Weighted Anderson clusters for a spin-½ Heisenberg strip with four sites, one triangle and one pentagon per cell

Each cell n ∈ ℤ has spins aₙ, bₙ, cₙ and dₙ of length ½ (ħ = 1), and

H = Σₙ [0.5 (aₙ·bₙ + bₙ·dₙ + dₙ·bₙ₊₁) + aₙ·cₙ + cₙ·aₙ₊₁ + aₙ·aₙ₊₁].

Bound the ground-state energy per cell, e, by sharing each coupling among its copies in a finite cluster, equally and then optimally.

Gaps come from the printed, rounded bounds.

If the translates of K add up to H, then e is at least K's lowest level. All bounds are verified and rounded outwards. On the consecutive sites d₁, a₂, b₂, c₂, d₂, a₃ (written d₁…a₃), equal shares give

K = (1/2) (a₂·b₂ + b₂·d₂ + d₁·b₂) + a₂·c₂ + c₂·a₃ + a₂·a₃.

The sectors of K begin at −1.318 for total spin 0 (5 multiplets), −1.375 for 1 (9), −0.602 for 2 (5) and 1.125 for 3 (1). So e ≥ −1.375.

On c₁…a₃, equal shares give

K = (1/2) (a₂·b₂ + c₁·a₂ + c₂·a₃ + b₂·d₂ + d₁·b₂) + a₂·c₂ + a₂·a₃.

The sectors of K begin at −1.5223 for total spin ½ (14 multiplets), −1.467 for 3/2 (14), −0.815 for 5/2 (6) and 1.125 for 7/2 (1). So e ≥ −1.523.

The lowest multiplet has ⟨c₁·a₂⟩ = −0.26 and ⟨c₂·a₃⟩ = 0.25. To first order, moving part of a positive coupling to a copy with a higher mean raises the level. Optimizing and rounding gives

K = 0.5 a₂·b₂ + a₂·c₂ + 0.1 c₁·a₂ + 0.9 c₂·a₃ + a₂·a₃ + 0.5 b₂·d₂ + 0.5 d₁·b₂.

The sectors of K begin at −1.3482 for total spin ½, −1.300 for 3/2, −0.639 for 5/2 and 1.125 for 7/2. So e ≥ −1.349.

Matrix-product states of bond dimension χ give e ≤ −1.059 (χ = 2), −1.224 (χ = 4), −1.245 (χ = 8), −1.253 (χ = 16) and −1.256 (χ = 32 to 48). For 12 of the 29 clusters tried, picked by their results, the table has the lower bound with equal shares, that level's total spin, and the bound with optimized shares. A gap is the distance to −1.256 as a fraction of |e| ≈ 1.256.

cluster | spins | states | equal shares | total spin | gap | optimized | gap | time
d₁…a₃ | 6 | 64 | −1.375 | 1 | 9.5% | −1.375 | 9.5% | 0.01 s
c₁…a₃ | 7 | 128 | −1.523 | ½ | 21% | −1.349 | 7.4% | 0.04 s
a₁…d₂ | 8 | 256 | −1.518 | 1 | 21% | −1.335 | 6.3% | 0.06 s
d₁…d₃ | 9 | 512 | −1.480 | 3/2 | 18% | −1.313 | 4.5% | 0.2 s
a₁…b₃ | 10 | 1024 | −1.376 | 0 | 9.6% | −1.301 | 3.6% | 0.2 s
b₁…c₃ | 10 | 1024 | −1.559 | 1 | 24% | −1.319 | 5.0% | 0.2 s
c₁…d₃ | 10 | 1024 | −1.561 | 0 | 24% | −1.312 | 4.5% | 0.1 s
d₁…a₄ | 10 | 1024 | −1.336 | 1 | 6.4% | −1.296 | 3.2% | 0.2 s
c₁…a₄ | 11 | 2048 | −1.399 | ½ | 11% | −1.293 | 2.9% | 0.3 s
a₁…d₃ | 12 | 4096 | −1.421 | 0 | 13% | −1.291 | 2.8% | 0.7 s
a₁…a₄ | 13 | 8192 | −1.349 | ½ | 7.4% | −1.282 | 2.1% | 1 s
d₁…a₅ | 14 | 16384 | −1.318 | 1 | 4.9% | −1.276 | 1.6% | 3 s

So −1.276 ≤ e ≤ −1.256. The lower bound comes from the row d₁…a₅, whose shares are listed below. Optimized, d₁…d₃ already beats the −1.318 of 14 spins with equal shares. The cluster b₁…c₃, which cuts a₁·b₁, a₁·c₁, a₁·a₂, d₀·b₁ on the left and c₃·a₄, a₃·a₄, b₃·d₃ on the right, leaves an optimized gap of 0.063, which is 1.6 times the 0.040 of d₁…a₄, which cuts c₁·a₂, a₁·a₂, b₁·d₁ on the left and a₄·b₄, a₄·c₄, a₄·a₅, d₃·b₄ on the right. On c₁…a₄ optimizing gains 0.106. With the rest kept equal, reweighting aₙ·bₙ, bₙ·dₙ and dₙ·bₙ₊₁ alone recovers 14% of the unrounded gain; aₙ·cₙ, cₙ·aₙ₊₁ and aₙ·aₙ₊₁ alone, 89% (separate gains need not add up).

On d₁…a₅, the rounded shares below, listed from left to right, prove e ≥ −1.276. At the optimum, some state of the lowest level gives all copies of a term one mean. The means are uncertified.

term | copies' means at equal shares | new shares | common mean at the optimum | trial state
aₙ·bₙ | −0.31, −0.37, −0.31 | 0.05, 0.26, 0.19 | −0.251 | −0.274
aₙ·cₙ | −0.56, −0.32, 0.00 | 0.24, 0.49, 0.27 | −0.364 | −0.394
cₙ·aₙ₊₁ | −0.32, −0.56, −0.75 | 0.37, 0.47, 0.16 | −0.434 | −0.394
aₙ·aₙ₊₁ | 0.15, 0.15, 0.00 | 0.32, 0.47, 0.21 | 0.073 | 0.078
bₙ·dₙ | −0.36, −0.39, −0.49 | 0.13, 0.27, 0.1 | −0.436 | −0.410
dₙ·bₙ₊₁ | −0.49, −0.39, −0.36 | 0.06, 0.25, 0.19 | −0.415 | −0.410

Periodic rings have the uncertified energies per cell −1.2750 for 3 cells (inside [−1.276, −1.256]) and −1.2668 for 4 (inside).

With coupling J on aₙ·bₙ, bₙ·dₙ and dₙ·bₙ₊₁, the cluster c₁…a₃ has these rounded best shares. The upper bounds use χ ≤ 16.

J | equal-share bound | shares of cₙ·aₙ₊₁ | e ≥ | e ≤
0.25 | −1.235 | 0, 1 | −1.0625 | −0.987
0.75 | −1.817 | 0.1, 0.9 | −1.659 | −1.530
1 | −2.115 | 0.1, 0.9 | −1.971 | −1.812
1.5 | −2.721 | 0.2, 0.8 | −2.586 | −2.383